Quantum bond vibrations in a C₂₀H₁₄⁺ skeleton with two six-membered rings and two seven-membered rings

In a Su–Schrieffer–Heeger model without Coulomb terms, 19 π electrons in all, each of spin ½, move on 20 carbon atoms, bonded along 1–2–3–4–5–6–7–1, 4–11–12–13–14–15–16–10–11, 5–8–9–10, 13–20–19–18–17–14. The one-electron matrix h has −t on each of the 23 bonds, and each t is the coordinate of its own untruncated oscillator, with the potential (t − 1)²/κ and the quantum ω. In units of an unstrained bond's hopping, κ = 1 and ω = 0.05. Enclose the ground energy E, counted from the free oscillators' zero-point energy.

Bounds are rounded outwards (lower ones down, upper ones up), and both terms of a bond's energy are rounded so as to lower it. The tables' gaps come from the printed numbers.

At t = 1, det(x + h) = x²⁰ − 23x¹⁸ + 221x¹⁶ − 1160x¹⁴ − 4x¹³ + 3651x¹² + 52x¹¹ − 7112x¹⁰ − 260x⁹ + 8523x⁸ + 636x⁷ − 6011x⁶ − 798x⁵ + 2236x⁴ + 482x³ − 321x² − 108x − 7. The occupied Hückel levels are −2.458, −2.191, −1.831, −1.531, −1.491, −1.262, −1.199, −0.889, −0.740, 0.092, the last singly, which before rounding give −27.095. A Lewis structure that doubles 1–2, 3–4, 5–8, 6–7, 9–10, 11–12, 13–20, 14–17, 15–16, at t = 2, gives E ≤ −9·3 = −27.

At any geometry the electrons' energy is at least −tr|X| − μ, with X = h − μ, and tr|X| ≤ tr(A + XA⁻¹X)/2 for every matrix A > 0. That is quadratic in the t's, so H lies above a set of softened harmonic oscillators. For μ = 0 and a diagonal A, each atom adds −A/2. A bond gains −ct², with c the mean of 1/A on its two atoms, and its ground energy is −c/(1 − κc) + (ω/2)(√(1 − κc) − 1).
A = 2.5, as in McClelland's bound, gives E ≥ −20·1.25 − 23(0.6667 + 0.0057) = −40.4652. Better, take A = 2.4 on the 14 atoms with two bonds and 2.8 on the six atoms with three bonds:
nine bonds of type 2–2: c = 5/12, 1 − κc = 7/12, energy −0.7143 − 0.006
ten bonds of type 2–3: c = 65/168, 1 − κc = 103/168, energy −0.6311 − 0.0055
four bonds of type 3–3: c = 5/14, 1 − κc = 9/14, energy −0.5556 − 0.005
So E ≥ −(14·2.4 + 6·2.8)/2 − 9·0.7203 − 10·0.6366 − 4·0.5606 = −40.2911.

From above, relaxing the bonds to t = 1 + κp, with p the bond order, moves the levels to −3.81, −3.46, −2.94, −2.47, −2.41, −2.02, −1.89, −1.45, −1.31, 0.04, at an elastic cost of 8.222. From the unrounded levels, that determinant gives E ≤ −35.273, and mixing in states with one phonon and one electron–hole pair gives E ≤ −35.325 (50 ms). The tables give upper minus lower bound relative to the upper bound's gain over Hückel, here 8.230. The choice A = |X|, with μ at the Fermi level, makes the inequality exact at one geometry, but here μ lies on the half-filled level, so |X| is singular. The first two rows are worked above, and the last bound is a separate certificate with a full matrix A.
A | E ≥ | gap
a number | −40.4652 | 62%
by number of bonds | −40.2911 | 60%
optimized (0.4 s) | −35.727 | 4.9%

The optimized A leaves frequencies of 0.08 to 0.80 times ω. Against the determinant it loses 0.454, 42% of that in the potential's minimum and 58% in zero-point energy, while the phonon admixture gains 0.052. Uncertified:
bonds | relaxed t | mean t in the lower bound
1–2 | 1.70 | 1.65
1–7 | 1.54 | 1.58
2–3 | 1.59 | 1.63
3–4 | 1.64 | 1.59
4–5 | 1.49 | 1.50
4–11 | 1.41 | 1.43
5–6 | 1.49 | 1.51
5–8 | 1.58 | 1.54
6–7 | 1.74 | 1.70
8–9 | 1.68 | 1.71
9–10 | 1.61 | 1.56
10–11 | 1.47 | 1.49
10–16 | 1.44 | 1.46
11–12 | 1.68 | 1.63
12–13 | 1.48 | 1.50
13–14 | 1.54 | 1.52
13–20 | 1.58 | 1.56
14–15 | 1.41 | 1.44
14–17 | 1.61 | 1.59
15–16 | 1.82 | 1.79
17–18 | 1.69 | 1.70
18–19 | 1.62 | 1.60
19–20 | 1.70 | 1.71

one change | range of relaxed t | E ≥, optimized A | E ≤ | gap
ω = 0.03 | as above | −35.622 | −35.305 | 3.9%
ω = 0.3 | as above | −36.854 | −35.543 | 16%
ω = 0.5 | as above | −37.628 | −35.683 | 23%
ω = 1 | as above | −39.378 | −35.962 | 39%
κ = 0.1 | 1.04 to 1.08 | −27.992 | −27.916 | 9.3%
κ = 0.2 | 1.09 to 1.15 | −28.858 | −28.739 | 7.2%
κ = 0.3 | 1.13 to 1.23 | −29.718 | −29.561 | 6.4%
κ = 1.2 | 1.48 to 1.99 | −37.460 | −36.977 | 4.9%
κ = 1.5 | 1.58 to 2.26 | −40.083 | −39.461 | 5.0%